The mixture A₃B₂C in a one-dimensional trap, with contact forces

Three bosons A of mass 1, two bosons B of mass 1 and one particle C of mass 2 move in ℝ, each with p²/2m + ½mx² (ħ = ω = 1). A pair at distance r has V = −δ(r) for AA, V = δ(r) for AB, V = 4δ(r) for AC, V = −2δ(r) for BB and V = −δ(r) for BC. E is the ground-state energy.

Bounds, including those on the pairs' levels, are rounded outwards (lower ones down, upper ones up). The gap and percentages come from the printed numbers.

The total mass is 3 + 2 + 2 = 7. Post's identity makes H − 1/2 a sum of pair terms ½wp² + ½kr² + V, with k = mm′/7 and w = (m + m′)²/(7mm′). For gδ(r) the lowest level is η√(wk), where 2Γ(¾ − η/2)/Γ(¼ − η/2) = −γ and γ = g/(w³k)^¼.
pair | number | k | w | √(wk) | γ | η | level ≥
AA | 3 | 1/7 | 4/7 | 0.2857 | −2.4749 | −3.0233 | −0.8638
AB | 6 | 1/7 | 4/7 | 0.28571 | 2.4749 | 1.14074 | 0.3259
AC | 3 | 2/7 | 9/14 | 0.4286 | 7.621 | 1.3607 | 0.5831
BB | 1 | 1/7 | 4/7 | 0.28571 | −4.9497475 | −12.23983 | −3.4971
BC | 2 | 2/7 | 9/14 | 0.4286 | −1.90516 | −1.7521 | −0.7510
So E ≥ 0.5 − 3 × 0.8638 + 6 × 0.3259 + 3 × 0.5831 − 3.4971 − 2 × 0.7510 = −3.3858.

The internal kinetic energy of A₃ and B₂ can be reshared, since any normalized mix of pᵢ − P/N, pⱼ − P′/N′ and two species' relative momentum is conjugate to r, with P and P′ their total momenta. A share s from N bosons of total mass M gives like pairs w = 4s/M, and n unlike pairs √w = Σ√(s(N − 1)²/Mn) + √((M + M′)²/7MM′n). A gives 0.807 (was 3/7) to AA, 0.077 (was 2/7) to AB and 0.116 (was 2/7) to AC; B gives 0.026 (was 3/7) to AB, 0.706 (was 2/7) to BB and 0.268 (was 2/7) to BC (80 ms to optimize).
pair | w, rounded down | √(wk) | γ | η | level ≥
AA | 0.807 × 4/3 ≥ 1.0760 | 0.3921 | −1.53963 | −1.0966 | −0.4300
AB | [√(0.077 × 2/9) + √(0.026 × 1/12) + √(25/252)]² ≥ 0.24238 | 0.1861 | 4.709 | 1.2852 | 0.2391
AC | [√(0.116 × 4/9) + √(25/126)]² ≥ 0.45224 | 0.35946 | 9.921 | 1.39119 | 0.5000
BB | 0.706 × 2 ≥ 1.4120 | 0.4491 | −2.51147 | −3.1156 | −1.3993
BC | [√(0.268 × 1/4) + √(2/7)]² ≥ 0.62942 | 0.4241 | −1.93558 | −1.8122 | −0.7686
Now E ≥ 0.5 − 3 × 0.4300 + 6 × 0.2391 + 3 × 0.5000 − 1.3993 − 2 × 0.7686 = −0.7919.

From above take exp(−½Σar²), with a = 0.6 for AA, 0.034 for AB, 0.0046 for AC, 1.4 for BB and 1.3 for BC. A pair has ⟨r²⟩ = (1/2)R and ⟨δ⟩ = 1/√(πR), where R is its resistance in a network of conductances a. Modes within A have stiffness 3 × 0.6 + 2 × 0.034 + 1 × 0.0046 = 1.8726 and within B have stiffness 3 × 0.034 + 2 × 1.4 + 1 × 1.3 = 4.202. Energies are rounded up.
pair | R | (1/4)a(1/m + 1/m′) | (1/4)kR | ⟨V⟩ | all such pairs
AA | 2/1.8726 ≈ 1.068 | 0.3000 | 0.0382 | −0.5459 | −0.6231
AB | (2/3)/1.8726 + (1/2)/4.202 + 1/0.2177 ≈ 5.068 | 0.0170 | 0.1810 | 0.2507 | 2.6922
AC | (2/3)/1.8726 + 1/0.20296 ≈ 5.283 | 0.0018 | 0.3774 | 0.9819 | 4.0833
BB | 2/4.202 ≈ 0.4760 | 0.7000 | 0.0170 | −1.6355 | −0.9185
BC | (1/2)/4.202 + 1/2.613 ≈ 0.5017 | 0.4875 | 0.0359 | −0.7965 | −0.5462
With the centre of mass, E ≤ 5.1877.

So −0.7919 ≤ E ≤ 5.1877. The gap 5.9796 is 64% of the trial state's Σ|⟨V⟩| = 9.32, and resharing closed 30% of Post's. Gaussians of the unrounded widths overshoot the reshared levels by totals of 0.5225 for AA, 1.2273 for AB, 2.6421 for AC, 0.5225 for BB and 0.6433 for BC, leaving 0.4219 for the trial state's extra kinetic energy and rounding. Whether E is above the free 3 stays open.

Changing only AB gives:
V for AB | A's share to AB | Post | reshared | upper
−δ(r) | 0.457 | −10.524 | −8.733 | 0.048
0.5δ(r) | 0.05 | −3.713 | −0.957 | 4.410
2δ(r) | 0.102 | −3.123 | −0.673 | 6.597